Densest packings on the fcc lattice that avoid given separations

The infinite fcc lattice consists of the integer points (x, y, z) with x + y + z even, with metric R² = x² + y² + z². Each site has an occupation n = 0 or 1. Pairs fall into symmetry classes, and no two particles may form a pair of an excluded class.

class | R² | example | pairs per site
2 | 4 | (0,0,0) to (2,0,0) | 3
3 | 6 | (0,0,0) to (2,1,1) | 12
4 | 8 | (0,0,0) to (2,2,0) | 6
5 | 10 | (0,0,0) to (3,1,0) | 12
9 | 18 | (0,0,0) to (4,1,1) | 12

Bound the greatest density θ of this hard-core gas, over all configurations, when the excluded classes are {2, 4}, {2, 3, 4} or {2, 3, 4, 5, 9}.

An inequality that holds in every state of a small cluster can be averaged over all the cluster's symmetry images. That makes it a linear constraint on θ = ⟨n⟩ in any configuration, periodic or not. Below, a, b, c, … are the values on a cluster's sites, in order, and brackets give the classes of their pairs.

Excluding {2, 4}.
On the pair a (0,0,0), b (2,0,0) [excluded], ⟨(1−a)(1−b)⟩ = 1 − 2θ ≥ 0. Hence θ ≤ 1/2.
On the right triangle a (0,0,0), b (2,0,0), c (0,2,0) [all pairs excluded], only one particle fits, so 1 − 3θ ≥ 0. Hence θ ≤ 1/3.
On the square a (0,0,0), b (2,0,0), c (0,2,0), d (2,2,0) [all pairs excluded], only one particle fits, so 1 − 4θ ≥ 0. Hence θ ≤ 1/4.
With particles only at (0,0,0), (3,0,1), (2,1,1), (1,1,2), with periods (2,2,2), (2,−2,2), (−2,2,2) (16-site cell, space group C2/m), θ = 1/4 is attained.

Excluding {2, 3, 4}.
On a (1,0,−1), b (0,1,−1), c (2,1,−1), d (1,2,−1), e (0,0,0), f (2,0,0), g (1,1,0), k (0,2,0), l (2,2,0), m (1,0,1), o (0,1,1), p (2,1,1), r (1,2,1) [42 pairs excluded; ab, ac, ae, af, ag, bd, be, bg, bk, cd, cf, cg, cl, dg, dk, dl, eg, em, eo, fg, fm, fp, gk, gl, gm, go, gp, gr, ko, kr, lp, lr, mo, mp, or, pr in a further class 1, with R² = 2], the integer N = a+b+c+d+e+f−2g+k+l+m+o+p+r has ⟨N⟩ = 10θ and ⟨N²⟩ = 16θ, so (N−1)(N−2) ≥ 0 gives 1 − 7θ ≥ 0. Hence θ ≤ 1/7.
With particles only at (0,0,0), (3,1,2), (2,2,2), (2,1,3), with periods (0,4,0), (4,1,−1), (−1,1,4) (30-site cell, space group Cm), θ = 2/15, which is 1/105 short.

Excluding {2, 3, 4, 5, 9}.
On a (1,1,−2), b (1,0,−1), c (0,1,−1), d (2,1,−1), e (1,2,−1), f (1,−1,0), g (0,0,0), k (2,0,0), l (−1,1,0), m (1,1,0), o (3,1,0), p (0,2,0), r (2,2,0), s (1,3,0), t (1,0,1), u (0,1,1), v (2,1,1), w (1,2,1), β (0,0,2), γ (2,0,2), ζ (1,1,2), η (0,2,2), κ (2,2,2), add these lines, whose means follow the arrows:
  8ζ − (b + c + d + e) − 2m − 4(a + f + g + k + l + o + p + r + s) → −34θ
  4(fg + fk + gl + ko + lp + or + ps + rs) + 2(gm + km + mp + mr + tζ + uζ + vζ + wζ) + ab + ac + ad + ae + bf + bg + bk + cg + cl + cp + dk + do + dr + ep + er + es − 2(tβ + tγ + uβ + uη + vγ + vκ + wη + wκ) − 12(βζ + γζ + ζη + ζκ) → 0, in class 1
  4(fs + lo) − 8aζ → 0, in a further class 8, with R² = 16
Over 239 allowed states the least sum is −4, so 2 − 17θ ≥ 0. Hence θ ≤ 2/17.
With particles only at (0,0,0), (−1,1,0), (1,2,3), with periods (2,2,−2), (2,2,4), (−2,4,2) (36-site cell, space group P31m), θ = 1/12, which is 7/204 short.

excluded classes | sites in the largest cluster that the bound uses | upper bound | packing's density | gap relative to that density
{2, 4} | 4 | 1/4 | 1/4 | 0
{2, 3, 4} | 13 | 1/7 | 2/15 | 7.1%
{2, 3, 4, 5, 9} | 23 | 2/17 | 1/12 | 41%